Ground-state bootstrap of a loop of three Josephson junctions

Superconducting islands 1 and 2 and the ground, 0, are joined by the junctions 1–0, 1–2 (area 0.5, flux phase π/2) and 2–0 (area 0.75). A junction of the default area, 1, has capacitance C and Josephson energy 2, in units of e²/2C. H = 4nᵀc⁻¹n + V, where c is the capacitance matrix in units of C, nⱼ = −i ∂/∂φⱼ counts Cooper pairs, with no cut-off, and
  V = −2 cos φ₁ − 1.5 cos φ₂ + sin(φ₁ − φ₂).
Bound the ground energy E₀ on both sides.

Bounds, including derived ones, are rounded outwards (lower ones down, upper ones up). Gaps and growth factors come from the printed numbers.

Here c = [1.5, −0.5; −0.5, 1.25], so the charging energy is (40n₁² + 32n₁n₂ + 48n₂²)/13. For an angle θ, write i[H, θ] = 2κm with [θ, m] = i, and V′ = i[m, V]. The stationarity of m sin tθ is the recursion 2κt⟨m cos tθ m⟩ = ⟨V′ sin tθ⟩ − ½κt³⟨cos tθ⟩. For instance, at t = 1:
  θ = φ₁: κ = 40/13, m = n₁ + 0.4n₂, V′ = 2 sin φ₁ + 0.6 sin φ₂ + 0.6 cos(φ₁ − φ₂)
    ⟨m cos θ m⟩ = (130 − 200⟨cos φ₁⟩ + 39⟨sin φ₂⟩ − 130⟨cos 2φ₁⟩ − 39⟨cos(φ₁ + φ₂)⟩ + 39⟨cos(φ₁ − φ₂)⟩ + 39⟨sin(2φ₁ − φ₂)⟩)/800
  θ = φ₁ − φ₂: κ = 56/13, m = (3n₁ − 4n₂)/7, V′ = (6 sin φ₁ − 6 sin φ₂ + 7 cos(φ₁ − φ₂))/7
    ⟨m cos θ m⟩ = (78⟨cos φ₁⟩ + 78⟨cos φ₂⟩ − 392⟨cos(φ₁ − φ₂)⟩ − 78⟨cos(2φ₁ − φ₂)⟩ − 78⟨cos(φ₁ − 2φ₂)⟩ + 91⟨sin(2φ₁ − 2φ₂)⟩)/1568
  θ = φ₂: κ = 48/13, m = (n₁ + 3n₂)/3, V′ = (4 sin φ₁ + 9 sin φ₂ − 4 cos(φ₁ − φ₂))/6
    ⟨m cos θ m⟩ = (117 − 52⟨sin φ₁⟩ − 288⟨cos φ₂⟩ − 52⟨cos(φ₁ + φ₂)⟩ + 52⟨cos(φ₁ − φ₂)⟩ − 117⟨cos 2φ₂⟩ + 52⟨sin(φ₁ − 2φ₂)⟩)/1152

For a real periodic F, H is the local energy ε = (H exp F)/exp F plus a positive form in the operators ∂ⱼ − ∂ⱼF. Take
  F = 0.4 cos φ₁ + 0.3 cos φ₂ − 0.2 sin(φ₁ − φ₂)
  ∂₁F = −0.4 sin φ₁ − 0.2 cos(φ₁ − φ₂)
  ∂₂F = −0.3 sin φ₂ + 0.2 cos(φ₁ − φ₂)
  ε = (−324 − 500 cos φ₁ + 96 sin φ₁ − 255 cos φ₂ − 96 sin φ₂ + 160 cos 2φ₁ + 96 cos(φ₁ + φ₂) − 96 cos(φ₁ − φ₂) + 90 sin(φ₁ − φ₂) + 108 cos 2φ₂ − 96 sin(2φ₁ − φ₂) − 96 sin(φ₁ − 2φ₂) − 56 cos(2φ₁ − 2φ₂))/650
A sum of squares proves ε ≥ −1.61, so E₀ ≥ −1.61.

At level L, an operator O combines products of up to L of V's exponentials, and of up to L − 1 with one nⱼ. Every state has ⟨O†O⟩ ≥ 0, and the ground state is stationary and has ⟨O†[H, O]⟩ ≥ 0 too. The least and greatest ⟨H⟩ that they allow bound E₀, by exactly checked semidefinite duals. The gap is from the lower bound to the best trial energy, relative to the energy gained from V, −E₀ ≈ 0.978.

L | operators | lower, from ⟨O†O⟩ alone | lower | upper | gap | seconds
1 | 9 | −1.377 | −1.160 | none | 0.19 | 0.07
2 | 33 | −1.003 | −0.97849 | 0.191 | 8.2×10⁻⁴ | 1

Trial states give E₀ ≤ −0.893 (a product state) and E₀ ≤ −0.97769 (all |nⱼ| ≤ 15). The bootstrap's upper bound can't pass about −0.60, the ground energy with n shifted by (0.5, 0.5), whose commutators are the same. With constraints left out at level 2:

restriction | lower | distance from the best trial energy grows by
no exponential multiplies an nⱼ | −1.012 | ×43
no product of two exponentials | −1.020 | ×53
no new operator uses φ₁ | −1.036 | ×73
no new operator uses φ₁ − φ₂ | −0.993 | ×19
no new operator uses φ₂ | −1.012 | ×43

The constraints bound other means too. The last two columns are uncertified.

mean of | certified at level 2, with ⟨H⟩ ≤ the trial energy | an optimum of ⟨O†O⟩ ≥ 0 at level 1 | product state
cos φ₁ | [0.496, 0.514] | 0.57 | 0.51
sin(φ₁ − φ₂) | [−0.2434, −0.2345] | −0.31 | −0.093
cos φ₂ | [0.362, 0.379] | 0.46 | 0.37
n₁² | [0.165, 0.179] | 0.15 | 0.15
n₁n₂ | [−0.0333, −0.0303] | −0.033 | 0 within 10⁻⁴
cos(φ₁ − φ₂) | [0.206, 0.222] | 0.31 | 0.18
n₂² | [0.0977, 0.1063] | 0.10 | 0.081

With a flux phase of 0 on junction 1–2 instead, level 2 and a trial state put E₀ in [−1.1761, −1.1746], lower by at least 0.196. With a flux phase of π on junction 1–2 instead, level 2 and a trial state put E₀ in [−0.74645, −0.74608], higher by at least 0.231. Second-order perturbation theory gives −1.0708, which is provably too low. The harmonic approximation min V + ½Σω, with min V ≈ −3.9473 and ω ≈ 3.604, 3.840, gives −0.2253, which is provably too high.